Interstitial ordering on the triangular lattice, with V₁, V₂, V₃ and W

The infinite triangular lattice consists of the integer points (x, y), with metric R² = x² + xy + y². Each site has an occupation n = 0 or 1, and H = Σ V nᵢnⱼ + Σ W nᵢnⱼnₖ, counting each pair once, with couplings labelled by symmetry class. The particles model guest atoms in one gallery of a layered host, ignoring any lower symmetry of the host. W acts on every image of the triangle (0,0), (1,0), (1,1) (6 per site).

class | R² | example | pairs per site
1 | 1 | (0,0) to (1,0) | 3
2 | 3 | (0,0) to (1,1) | 3
3 | 4 | (0,0) to (2,0) | 3

Bound the least energy per site E₀ at each filling θ from 0 to 1, for (V₁, V₂, V₃, W) = (8, 2, −2, −1), (12, 1, 7, 3), (20, 5, 4, −3) and (6, −1, 2, 2).

With spatial averages θ = ⟨n⟩, P = ⟨nᵢnⱼ⟩ and T = ⟨nᵢnⱼnₖ⟩, the energy per site is E = 3V₁P₁ + 3V₂P₂ + 3V₃P₃ + 6WT. An inequality that holds in every state of a small cluster can be averaged over all the cluster's symmetry images. That makes it a linear constraint on these moments in any configuration, periodic or not. Below, a, b, c, … are the values on a cluster's sites, in order, and brackets give the classes of their pairs. Coexisting domains of two structures attain the chord between their points (θ, E). Kanamori's method proves a chord to be E₀ by writing E minus the chord as a sum of nonnegative terms.

For (8, 2, −2, −1), E = 24P₁ + 6P₂ − 6P₃ − 6T. A search of periodic cells suggests these structures, with moments (θ, P₁, P₂, P₃, T):
I: the empty lattice; (0, 0, 0, 0, 0); E = 0
II: particles only at (0,0), with periods (2,0), (0,2) (4-site 2×2 cell); (1/4, 0, 0, 1/4, 0); E = −3/2
III: particles only where y ≡ 0 mod 2 (2-site cell); (1/2, 1/6, 1/6, 1/2, 0); E = 2
IV: vacancies only at (0,0), with periods (2,0), (0,2) (4-site 2×2 cell); (3/4, 1/2, 1/2, 3/4, 1/4); E = 9
V: the full lattice; (1, 1, 1, 1, 1); E = 18

On the pair a (0,0), b (2,0) [in class 3], L₁ = ⟨b(1−a)⟩ = θ − P₃ ≥ 0.
On the triangle a (0,0), b (1,0), c (1,1) [ac in class 2; abc in T], L₂ = ⟨ac(1−b)⟩ = P₂ − T ≥ 0.
Chord I–II is exact, as E + 6θ = 6L₁ + 6L₂ + 24P₁ ≥ 0.
On the centred triangle a (1,−1), b (−1,0), c (0,0), d (0,1) [ac, bc, cd in class 1; ab, ad, bd in 2], the integer N = a+b+c+d has ⟨N⟩ = 4θ and ⟨N²⟩ = 4θ + 6P₁ + 6P₂, so (N−1)(N−2) ≥ 0 gives L₃ = 1 − 4θ + 3P₁ + 3P₂ ≥ 0.
On the rhombus a (0,0), b (1,0), c (0,1), d (1,1) [ab, ac, bc, bd, cd in 1; ad in 2; abd, acd in T], L₄ = ⟨abc + bcd(1−a) + (1−a)(1−b)(1−c)(1−d)⟩ = 1 − 4θ + 5P₁ + P₂ − 2T ≥ 0.
Chord II–III is exact, as E − (14θ − 5) = 6L₁ + (1/2)L₃ + (9/2)L₄ + 3T ≥ 0.
On (0,0), (2,0), (0,1) [ac in 1; bc in 2; ab in 3], (a−b+c)(a−b+c−1) ≥ 0 gives L₅ = θ + P₁ − P₂ − P₃ ≥ 0.
On (0,0), (1,0), (1,1) [ab, bc in 1; ac in 2; abc in T], L₆ = ⟨(1−a)(1−b)(1−c)⟩ = 1 − 3θ + 2P₁ + P₂ − T ≥ 0.
On the sites of L₃, N = a+b+c+d has ⟨N⟩ = 4θ and ⟨N²⟩ = 4θ + 6P₁ + 6P₂, so (N−2)(N−3) ≥ 0 gives L₇ = 3 − 8θ + 3P₁ + 3P₂ ≥ 0.
Chord III–IV is exact, as E − (28θ − 12) = 6L₅ + 6L₆ + 2L₇ ≥ 0.
On (0,0), (1,0) [in class 1], L₈ = ⟨(1−a)(1−b)⟩ = 1 − 2θ + P₁ ≥ 0.
Chord IV–V is exact, as E − (36θ − 18) = 6L₁ + 6L₆ + 12L₈ ≥ 0.

So at chemical potential μ the ground state has θ = 1/4 for −6 < μ < 14, θ = 1/2 for 14 < μ < 28 and θ = 3/4 for 28 < μ < 36. A linear program at fixed θ also bounds E₀, starting from the range that the one-site moment leaves each term alone (Fréchet's inequalities). The table gives its bound at the θ of II, III and IV as larger clusters are admitted, and the worst gap there, relative to the 13/4 by which III beats a random arrangement with the same θ, which has E = 21/4.

θ | 1/4 | 1/2 | 3/4 | gap
each term alone (Fréchet) | −3 | −6 | 6 | 246%
plus L on ≤ 3 sites | −3/2 | 2 | 9 | 0
plus L on ≤ 4 sites | −3/2 | 2 | 9 | 0

For (12, 1, 7, 3), E = 36P₁ + 3P₂ + 21P₃ + 18T. The candidates are:
I: θ = 0, E = 0
VI: particles only where 2x − y ≡ 0 mod 7 (7-site √7×√7 cell); (1/7, 0, 0, 0, 0); E = 0
VII: particles only where x − y ≡ 0 mod 5 (5-site cell); (1/5, 0, 1/15, 0, 0); E = 1/5
VIII: particles only where x − y ≡ 0 mod 3 (3-site √3×√3 cell); (1/3, 0, 1/3, 0, 0); E = 1
IX: particles only where x − y ≡ 0, 1 mod 4 (4-site cell); (1/2, 1/6, 1/3, 1/6, 1/12); E = 12
X: vacancies only where x − y ≡ 0 mod 3 (3-site √3×√3 cell); (2/3, 1/3, 2/3, 1/3, 1/3); E = 27
XI: vacancies only where x − y ≡ 0 mod 5 (5-site cell); (4/5, 3/5, 2/3, 3/5, 7/15); E = 223/5
XII: vacancies only where 2x − y ≡ 0 mod 7 (7-site √7×√7 cell); (6/7, 5/7, 5/7, 5/7, 4/7); E = 372/7
V: θ = 1, E = 78

Chord I–VI is exact, as E = 36P₁ + 3P₂ + 21P₃ + 18T ≥ 0.
On the centred hexagon a (1,0), b (2,0), c (0,1), d (1,1), e (2,1), f (0,2), g (1,2) [ab, ac, ad, bd, be, cd, cf, de, df, dg, eg, fg in 1; ae, af, bc, bg, cg, ef in 2; ag, bf, ce in 3], N = a+b+c+d+e+f+g has ⟨N⟩ = 7θ and ⟨N²⟩ = 7θ + 24P₁ + 12P₂ + 6P₃, so (N−1)(N−2) ≥ 0 gives L₉ = 1 − 7θ + 12P₁ + 6P₂ + 3P₃ ≥ 0.
Chord VI–VII is exact, as E − ((7/2)θ − 1/2) = (1/2)L₉ + 30P₁ + (39/2)P₃ + 18T ≥ 0.
On a (0,0), b (1,0), c (2,0), d (0,1), e (1,1), f (0,2) [ab, ad, bc, bd, be, ce, de, df, ef in 1; ae, bf, cd in 2; ac, af, cf in 3], N = a+b+c+d+e+f has ⟨N⟩ = 6θ and ⟨N²⟩ = 6θ + 18P₁ + 6P₂ + 6P₃, so (N−1)(N−2) ≥ 0 gives L₁₀ = 1 − 6θ + 9P₁ + 3P₂ + 3P₃ ≥ 0.
Chord VII–VIII is exact, as E − (6θ − 1) = L₁₀ + 27P₁ + 18P₃ + 18T ≥ 0.
On the sites of L₁₀, N = a+b+c+d+e+f has ⟨N⟩ = 6θ and ⟨N²⟩ = 6θ + 18P₁ + 6P₂ + 6P₃, so (N−2)(N−3) ≥ 0 gives L₁₁ = 1 − 4θ + 3P₁ + P₂ + P₃ ≥ 0.
On a (0,0), b (1,0), c (2,0), d (0,1), e (1,1), f (0,2), add these lines, whose means follow the arrows:
  −(a + b + c + d + e + f) → −6θ
  −(ae + bf + cd) → −3P₂
  ac + af + cf → 3P₃
  abe + ade + bcd + bdf + bef + cde → 6T
Over 2⁶ states the least sum is −3, so L₁₂ = 1 − 2θ − P₂ + P₃ + 2T ≥ 0.
Chord VIII–IX is exact, as E − (66θ − 21) = 12L₁₁ + 9L₁₂ ≥ 0.
On the sites of L₁₀, N = a+b+c+d+e+f has ⟨N⟩ = 6θ and ⟨N²⟩ = 6θ + 18P₁ + 6P₂ + 6P₃, so (N−3)(N−4) ≥ 0 gives L₁₃ = 2 − 6θ + 3P₁ + P₂ + P₃ ≥ 0.
Chord IX–X is exact, as E − (90θ − 33) = 9L₁₂ + 12L₁₃ ≥ 0.
On the sites of L₁₂, add:
  −2(a + c + f) → −6θ
  −(bd + be + de) → −3P₁
  −(ae + bf + cd) → −3P₂
  ac + af + cf → 3P₃
  abe + ade + bcd + bdf + bef + cde → 6T
Over 2⁶ states the least sum is −4, so L₁₄ = 4 − 6θ − 3P₁ − 3P₂ + 3P₃ + 6T ≥ 0.
Chord X–XI is exact, as E − (132θ − 61) = 24L₆ + 9L₈ + 7L₁₄ ≥ 0.
On the sites of L₁, L₁₅ = ⟨(1−a)(1−b)⟩ = 1 − 2θ + P₃ ≥ 0.
On the sites of L₆, ⟨a(1−b)(1−c) + c(1−a)(1−b)⟩ = 2θ − 2P₁ − 2P₂ + 2T, so L₁₆ = θ − P₁ − P₂ + T ≥ 0.
On the sites of L₉, N = a+b+c+d+e+f+g has ⟨N⟩ = 7θ and ⟨N²⟩ = 7θ + 24P₁ + 12P₂ + 6P₃, so (N−5)(N−6) ≥ 0 gives L₁₇ = 15 − 35θ + 12P₁ + 6P₂ + 3P₃ ≥ 0.
Chord XI–XII is exact, as E − ((299/2)θ − 75) = 12L₈ + (21/2)L₁₅ + 18L₁₆ + (7/2)L₁₇ ≥ 0.
On (0,0), (1,1) [in class 2], L₁₈ = ⟨(1−a)(1−b)⟩ = 1 − 2θ + P₂ ≥ 0.
Chord XII–V is exact, as E − (174θ − 96) = 54L₈ + 21L₁₅ + 18L₁₆ + 21L₁₈ ≥ 0.
So θ = 1/7 for 0 < μ < 7/2, θ = 1/5 for 7/2 < μ < 6, θ = 1/3 for 6 < μ < 66, θ = 1/2 for 66 < μ < 90, θ = 2/3 for 90 < μ < 132, θ = 4/5 for 132 < μ < 299/2 and θ = 6/7 for 299/2 < μ < 174.

For (20, 5, 4, −3), E = 60P₁ + 15P₂ + 12P₃ − 18T. The candidates are:
I: θ = 0, E = 0
VI: θ = 1/7, E = 0
VII: θ = 1/5, E = 1
XIII: particles only where x − y ≡ 0 mod 4 (4-site cell); (1/4, 0, 1/12, 1/12, 0); E = 9/4
VIII: θ = 1/3, E = 5
IX: θ = 1/2, E = 31/2
X: θ = 2/3, E = 28
V: θ = 1, E = 69

On (0,0), (1,0), (1,1) [ab, bc in class 1; abc in T], ⟨ab(1−c) + bc(1−a)⟩ = 2P₁ − 2T, so L₁₉ = P₁ − T ≥ 0.
Chord I–VI is exact, as E = 15L₂ + 3L₁₉ + 57P₁ + 12P₃ ≥ 0.
Chord VI–VII is exact, as E − ((35/2)θ − 5/2) = (5/2)L₉ + 18L₁₉ + 12P₁ + (9/2)P₃ ≥ 0.
Chord VII–XIII is exact, as E − (25θ − 4) = L₉ + 3L₁₀ + 18L₁₉ + 3P₁ ≥ 0.
On a (0,0), b (1,0), c (2,0), d (0,1), e (1,1), add:
  −(a + b + c + d + e) → −5θ
  ab + ad + bc + bd + be + ce + de → 7P₁
  ae + cd → 2P₂
  ac → P₃
  −(abe + ade + bcd + cde) → −4T
Over 2⁵ states the least sum is −1, so L₂₀ = 1 − 5θ + 7P₁ + 2P₂ + P₃ − 4T ≥ 0.
Chord XIII–VIII is exact, as E − (33θ − 6) = 3L₁₀ + 6L₁₉ + 3L₂₀ + 6P₁ ≥ 0.
On the sites of L₁₂, add:
  −2(a + b + c + d + e + f) → −12θ
  2(bd + be + de) + ab + ad + bc + ce + df + ef → 12P₁
  ae + bf + cd → 3P₂
  ac + af + cf → 3P₃
  −(abe + ade + bcd + bdf + bef + cde) → −6T
Over 2⁶ states the least sum is −3, so L₂₁ = 1 − 4θ + 4P₁ + P₂ + P₃ − 2T ≥ 0.
Chord VIII–IX is exact, as E − (63θ − 16) = 4L₄ + 6L₁₁ + (1/2)L₁₂ + (11/2)L₂₁ ≥ 0.
Chord IX–X is exact, as E − (75θ − 22) = 4L₄ + (1/2)L₁₂ + 6L₁₃ + (11/2)L₂₁ ≥ 0.
Chord X–V is exact, as E − (123θ − 54) = 15L₆ + 27L₈ + 12L₁₅ + 3L₁₉ ≥ 0.
So θ = 1/7 for 0 < μ < 35/2, θ = 1/5 for 35/2 < μ < 25, θ = 1/4 for 25 < μ < 33, θ = 1/3 for 33 < μ < 63, θ = 1/2 for 63 < μ < 75 and θ = 2/3 for 75 < μ < 123.

For (6, −1, 2, 2), E = 18P₁ − 3P₂ + 6P₃ + 12T. The candidates are:
I: θ = 0, E = 0
VIII: θ = 1/3, E = −1
IX: θ = 1/2, E = 4
X: θ = 2/3, E = 10
XIV: vacancies only where x − y ≡ 0 mod 4 (4-site cell); (3/4, 1/2, 7/12, 7/12, 1/3); E = 59/4
XI: θ = 4/5, E = 18
XII: θ = 6/7, E = 153/7
V: θ = 1, E = 33

Chord I–VIII is exact, as E + 3θ = 3L₅ + 15P₁ + 9P₃ + 12T ≥ 0.
On the rhombus a (0,0), b (1,0), c (0,1), d (1,1) [bc in 1; ad in 2; abd, acd in T], L₂₂ = ⟨abcd + a(1−b)(1−c)(1−d) + (1−a)(1−b)(1−c)⟩ = 1 − 2θ + P₁ − P₂ + 2T ≥ 0.
Chord VIII–IX is exact, as E − (30θ − 11) = L₄ + 3L₁₁ + 3L₁₂ + 4L₂₂ ≥ 0.
Chord IX–X is exact, as E − (36θ − 14) = L₄ + 3L₁₂ + 3L₁₃ + 4L₂₂ ≥ 0.
On a (0,0), b (1,0), c (2,0), d (0,1), e (1,1) [ab, ad, bc, bd, be, ce, de in 1; ae, cd in 2; ac in 3], N = a+b+c+d+e has ⟨N⟩ = 5θ and ⟨N²⟩ = 5θ + 14P₁ + 4P₂ + 2P₃, so (N−3)(N−4) ≥ 0 gives L₂₃ = 6 − 15θ + 7P₁ + 2P₂ + P₃ ≥ 0.
Chord X–XIV is exact, as E − (57θ − 28) = 6L₈ + L₁₄ + 6L₁₆ + 3L₂₃ ≥ 0.
Chord XIV–XI is exact, as E − (65θ − 34) = 15L₈ + L₁₄ + 6L₁₆ + L₁₇ ≥ 0.
Chord XI–XII is exact, as E − ((135/2)θ − 36) = 12L₈ + (3/2)L₁₅ + 12L₁₆ + (3/2)L₁₇ ≥ 0.
Chord XII–V is exact, as E − (78θ − 45) = 30L₈ + 6L₁₅ + 12L₁₆ + 9L₁₈ ≥ 0.
So θ = 1/3 for −3 < μ < 30, θ = 1/2 for 30 < μ < 36, θ = 2/3 for 36 < μ < 57, θ = 3/4 for 57 < μ < 65, θ = 4/5 for 65 < μ < 135/2 and θ = 6/7 for 135/2 < μ < 78.

The searches whose results were kept took 1 s.